Bound states of a waveguide junction with four leads

· · · · A · B → · ·
· · · · C · D · · ·
· · · · E · F G H I
↑ · · J K L M · · ·
N O P Q R · S · · ·
↓ · T · · · U → · ·
· · V · · · · · · ·

The lettered columns are 3, 3, 3, 2, 3, 2, 3, 2, 2 and 2 wide, and the rows, from the top, 3, 2, 3, 3, 3, 3 and 3 high. Each arrow continues its row or column to infinity. With hard walls, bound the eigenvalues λₙ of −∇² below the continuum.

Bounds are rounded outwards (lower ones down, upper ones up). Gaps and binding energies come from the printed numbers.

The leads are 3 wide, so the continuum's edge is π²/9 = 1.096623. Cutting off the leads and separating these pieces, with Neumann conditions on all sides that aren't entirely wall, can only lower any level that lies below the edge:

piece | size | hard on | levels/π²
ACE | 3×8 | left, right, top | too high: (1/3)² + (1/16)² = 265/2304
BDF | 3×8 | left, top | (1/6)² + (1/16)² = 73/2304; (1/6)² + (3/16)² = 145/2304; too high: (1/6)² + (5/16)² = 289/2304
GHI | 6×3 | right, bottom, top | too high: (1/12)² + (1/3)² = 17/144
JKLM | 10×3 | left, right | (1/10)² + 0 = 1/100; (1/5)² + 0 = 1/25; (3/10)² + 0 = 9/100; too high: (1/10)² + (1/3)² = 109/900
N | 3×3 | left | (1/6)² + 0 = 1/36; too high: (1/6)² + (1/3)² = 5/36
O | 3×3 | bottom, top | too high: 0 + (1/3)² = 1/9
P | 3×3 | top | 0 + (1/6)² = 1/36; too high: (1/3)² + (1/6)² = 5/36
QR | 5×3 | right, bottom | (1/10)² + (1/6)² = 17/450; too high: (3/10)² + (1/6)² = 53/450
S | 3×3 | left, right | too high: (1/3)² + 0 = 1/9
TV | 3×6 | left, right, bottom | too high: (1/3)² + (1/12)² = 17/144
U | 3×3 | left, bottom | (1/6)² + (1/6)² = 1/18; too high: (1/6)² + (1/2)² = 5/18

With nine values below 1/9, at most nine levels lie there. Hard walls around JKQR (5×6, with 61/900) prove at least one.

Cut each lead off. A hard wall at the cut raises the levels. A Robin wall with the coefficient κ = √(t − ε), where t is that lead's threshold, can only lower any level that lies below the energy ε. With ε at the edge, finite elements (Lehmann–Goerisch from below, Ritz from above) bracket the count:

lead kept, in widths | Robin levels ≥ | hard levels ≤ | count | time
0 | 0.5288, 0.6825, 0.7931, 0.8704, 0.9032, 0.9406, 1.039, 1.103 | 0.5290, 0.8020, 0.8680, 1.008, 1.076, 1.245 | 5 to 7 | 0.9 s
1/2 | 0.5288, 0.7983, 0.8293, 0.8839, 0.9623, 1.005, 1.047, 1.104 | 0.5289, 0.7999, 0.8605, 0.9563, 0.9982, 1.071, 1.126 | 6 to 7 | 1.2 s
3/2 | 0.5288, 0.7991, 0.8496, 0.9017, 0.9771, 1.028, 1.054, 1.103 | 0.5289, 0.7993, 0.8513, 0.9067, 0.9817, 1.046, 1.067, 1.123 | 7 | 1.3 s

Putting ε at each level gives the lower bounds below, and trial tails that decay at the rate κ give the upper ones. Binding is the edge minus the upper bound.

n | κ | lower | upper | binding/edge | gap/binding
1 | 0.7534 | 0.528878 | 0.528886 | 51.8% | 0.0014%
2 | 0.5452 | 0.799199 | 0.799211 | 27.1% | 0.0040%
3 | 0.496 | 0.850458 | 0.850471 | 22.4% | 0.0053%
4 | 0.4387 | 0.904097 | 0.904112 | 17.6% | 0.0078%
5 | 0.3423 | 0.979380 | 0.979397 | 10.7% | 0.015%
6 | 0.2457 | 1.03618 | 1.03621 | 5.51% | 0.050%
7 | 0.1948 | 1.05862 | 1.05866 | 3.46% | 0.11%

So exactly seven levels lie below the edge. The maps give the trial probabilities in percent (uncertified), with the sign of ψ, or ± where both signs matter.

n = 1, with under 1% in the leads:
 ·  ·  ·  · <1  · <1  ·  ·  ·
 ·  ·  ·  · <1  · <1  ·  ·  ·
 ·  ·  ·  ·  2  · <1 <1 <1 <1
 ·  ·  · 12 44  3 <1  ·  ·  ·
<1 <1  2 14 23  · <1  ·  ·  ·
 ·  · <1  ·  ·  · <1  ·  ·  ·
 ·  · <1  ·  ·  ·  ·  ·  ·  ·

n = 2, with under 1% in the leads:
  ·   ·   ·   ·  <1   ·  +1   ·   ·   ·
  ·   ·   ·   ·  <1   ·  +4   ·   ·   ·
  ·   ·   ·   ·  <1   · +34  +6  +1  <1
  ·   ·   ·  <1  ±1  +7 +34   ·   ·   ·
 <1  −1  −3  −2  −1   ·  +4   ·   ·   ·
  ·   ·  −1   ·   ·   ·  <1   ·   ·   ·
  ·   ·  <1   ·   ·   ·   ·   ·   ·   ·

n = 3, with 7% in the leads (rounding makes the sum 97%):
  ·   ·   ·   ·  <1   ·  <1   ·   ·   ·
  ·   ·   ·   ·  <1   ·  +1   ·   ·   ·
  ·   ·   ·   ·  −1   ·  +4  +1  <1  <1
  ·   ·   ·  <1  −5  <1  +1   ·   ·   ·
+21 +14 +30  +5  <1   ·  <1   ·   ·   ·
  ·   ·  +7   ·   ·   ·  <1   ·   ·   ·
  ·   ·  <1   ·   ·   ·   ·   ·   ·   ·

n = 4, with 16% in the leads:
  ·   ·   ·   ·  <1   ·  <1   ·   ·   ·
  ·   ·   ·   ·  <1   ·  −1   ·   ·   ·
  ·   ·   ·   ·  +2   ·  −2  −1  <1  <1
  ·   ·   ·  <1  +6  +1  <1   ·   ·   ·
+38  +7 −15  −6  −1   ·  <1   ·   ·   ·
  ·   ·  −4   ·   ·   ·  <1   ·   ·   ·
  ·   ·  <1   ·   ·   ·   ·   ·   ·   ·

n = 5, with 10% in the leads:
  ·   ·   ·   ·  <1   · −13   ·   ·   ·
  ·   ·   ·   ·  <1   · −10   ·   ·   ·
  ·   ·   ·   ·  <1   · −12  −4  −1  <1
  ·   ·   ·  <1  ±1  +5 +15   ·   ·   ·
 −1  <1  +4  <1  −1   · +12   ·   ·   ·
  ·   ·  +2   ·   ·   ·  +9   ·   ·   ·
  ·   ·  <1   ·   ·   ·   ·   ·   ·   ·

n = 6, with 30% in the leads:
  ·   ·   ·   ·  <1   ·  +7   ·   ·   ·
  ·   ·   ·   ·  <1   ·  +2   ·   ·   ·
  ·   ·   ·   ·  −2   ·  <1  <1  <1  <1
  ·   ·   ·  <1  ±3  −2  −2   ·   ·   ·
 <1  −1  −3  +2  +2   · +10   ·   ·   ·
  ·   ·  −1   ·   ·   · +33   ·   ·   ·
  ·   ·  <1   ·   ·   ·   ·   ·   ·   ·

n = 7, with 20% in the leads:
  ·   ·   ·   ·  <1   · +18   ·   ·   ·
  ·   ·   ·   ·  +2   ·  +3   ·   ·   ·
  ·   ·   ·   ·  +9   ·  −3  −2  <1  <1
  ·   ·   ·  ±1 +11  +2  −1   ·   ·   ·
 −1  +2  +7  −6  −8   ·  <1   ·   ·   ·
  ·   ·  +4   ·   ·   ·  <1   ·   ·   ·
  ·   ·  <1   ·   ·   ·   ·   ·   ·   ·